Making a bootstrap see the offset charge of three capacitively coupled Josephson junctions

Superconducting islands 1, 2 and 3 and the ground, 0, are joined by the junctions 1–2, 2–0 and 3–0. A junction of the default area, 1, has capacitance C and Josephson energy 0.5, in units of e²/2C. A further capacitance 0.5C joins 1–3. H = 4(n − g)ᵀc⁻¹(n − g) + V, where c is the capacitance matrix in units of C, nⱼ = −i ∂/∂φⱼ counts Cooper pairs, with no cut-off, the offset charges are g = (0.3, 0.25, 0.5), and
  V = −0.5 cos φ₂ − 0.5 cos φ₃ − 0.5 cos(φ₁ − φ₂).
Bound the ground energy E₀.

Bounds, including those on the charging energy, ε and the shift, are rounded outwards (lower ones down, upper ones up). Gaps and percentages come from the printed numbers.

Here c = [1.5, −1, −0.5; −1, 2, 0; −0.5, 0, 1.5], so the charging energy at g = 0 is 4.8n₁² + 4.8n₁n₂ + 3.2n₁n₃ + 3.2n₂² + 1.6n₂n₃ + 3.2n₃². With the offsets it is 4.8n₁² + 4.8n₁n₂ + 3.2n₁n₃ + 3.2n₂² + 1.6n₂n₃ + 3.2n₃² − 5.68n₁ − 3.84n₂ − 4.56n₃ + 2.472. With uⱼ = exp(iφⱼ), n − g has the same commutators as n, so squares alone can't prove more than the ground energy at g = 0. But charges are integers, which makes each of these products P nonnegative:
  n₁(n₁ − 1), n₂(n₂ − 1), n₃(n₃ − 1), (n₁ + n₂)(n₁ + n₂ − 1), (n₁ + n₃)(n₁ + n₃ − 1), (n₂ + n₃)(n₂ + n₃ − 1), (n₁ − n₃)(n₁ − n₃ + 1), (n₁ − n₂)(n₁ − n₂ − 1), (n₂ − n₃)(n₂ − n₃ + 1), (n₁ + n₂ + n₃ − 1)(n₁ + n₂ + n₃ − 2)

Subtracting
  0.8n₁(n₁ − 1) + 0.3n₂(n₂ − 1) + 1.7n₃(n₃ − 1) + 1.6(n₁ + n₂)(n₁ + n₂ − 1)
leaves the charging energy 2.4n₁² + 1.6n₁n₂ + 3.2n₁n₃ + 1.3n₂² + 1.6n₂n₃ + 1.5n₃² − 3.28n₁ − 1.94n₂ − 2.86n₃ + 2.472, which is at least 1.036 for all real n. Its offset can only raise the energy, so E₀ ≥ 1.036 + min ε, where ε is the local energy of any exp F under 2.4n₁² + 1.6n₁n₂ + 3.2n₁n₃ + 1.3n₂² + 1.6n₂n₃ + 1.5n₃² + V. Take
  F = 0.29 cos φ₂ + 0.23 cos φ₃ + 0.2 cos(φ₁ − φ₂)
  ∂₁F = −0.2 sin(φ₁ − φ₂)
  ∂₂F = −0.29 sin φ₂ + 0.2 sin(φ₁ − φ₂)
  ∂₃F = −0.23 sin φ₃
  ε = −0.13634 − 0.029 cos φ₁ − 0.123 cos φ₂ − 0.155 cos φ₃ − 0.08 cos(φ₁ − φ₂) + 0.054665 cos 2φ₂ + 0.05336 cos(φ₂ + φ₃) − 0.05336 cos(φ₂ − φ₃) + 0.039675 cos 2φ₃ + 0.0368 cos(φ₁ − φ₂ + φ₃) − 0.0368 cos(φ₁ − φ₂ − φ₃) + 0.029 cos(φ₁ − 2φ₂) + 0.042 cos(2φ₁ − 2φ₂)
A sum of squares proves ε ≥ −0.48, so E₀ ≥ 0.556. On the charge states (0, 0, 0), (0, 0, 1), (0, 1, 0), (0, 1, 1), (1, −1, 1), (1, 0, 0),
  H = [2.472, −0.25, −0.25, 0, 0, 0; −0.25, 1.112, 0, −0.25, −0.25, 0; −0.25, 0, 1.832, −0.25, 0, −0.25; 0, −0.25, −0.25, 2.072, 0, 0; 0, −0.25, 0, 0, 4.072, 0; 0, 0, −0.25, 0, 0, 1.592],
and the vector (0.19, 1, 0.15, 0.26, 0.08, 0.06) gives E₀ ≤ 0.978.

Level L imposes ⟨O†O⟩ ≥ 0 on products of up to L of V's exponentials, or up to L − 1 and one charge, and ⟨O†PO⟩ ≥ 0 on products of up to L − 1. The duals are checked exactly. The gap is the distance to the best upper bound, relative to the shift E₀(g) − E₀(0) ≈ 1.05.

L | free moments | lower bound without P | with P | gap | seconds
1 | 30 | −0.23 | 0.63 | 0.29 | 0.05
2 | 238 | −0.1168 | 0.9228 | 0.0083 | 2

A trial state with all |nⱼ| ≤ 9 gives E₀ ≤ 0.9315. At g = 0, the last bound without P and a similar trial state put E₀(0) in [−0.1168, −0.1161], so the shift lies in [1.0389, 1.0483]. At level 2 the heaviest term with P is about 1.5 O†PO, with P = (n₁ + n₂)(n₁ + n₂ − 1) and O ≈ 1 + 0.1u₃⁻¹, rounded to tenths and without any smaller terms.

kept at level 2 (selected cases) | lower bound | part of the full gain
no P | −0.117 | 0%
only ⟨P⟩ ≥ 0 | 0.817 | 89.9%
only single islands' P | 0.744 | 82.9%
only P = n₁(n₁ − 1) | 0.109 | 21.8%
only P = n₂(n₂ − 1) | −0.001 | 11.2%
only P = n₃(n₃ − 1) | 0.406 | 50.3%
only P = (n₁ + n₂)(n₁ + n₂ − 1) | 0.366 | 46.5%
only P = (n₁ + n₃)(n₁ + n₃ − 1) | −0.043 | 7.1%
only P = (n₂ + n₃)(n₂ + n₃ − 1) | −0.051 | 6.4%
only P = (n₁ + n₂ + n₃ − 1)(n₁ + n₂ + n₃ − 2) | −0.113 | 0.4%
everything | 0.922 | 100%

The last optimum without P has ⟨n⟩ = g, and its least ⟨P⟩ is ⟨n₃(n₃ − 1)⟩ = −0.24, which no integer charge allows.

As the first offset varies, with the products P shifted to follow it:

g₁ | E₀, from level 2 and a trial state
0 | [0.5760, 0.5793]
0.2 | [0.7392, 0.7437]
0.4 | [1.014, 1.039]
0.6 | [0.6722, 0.6763]
0.8 | [0.5702, 0.5734]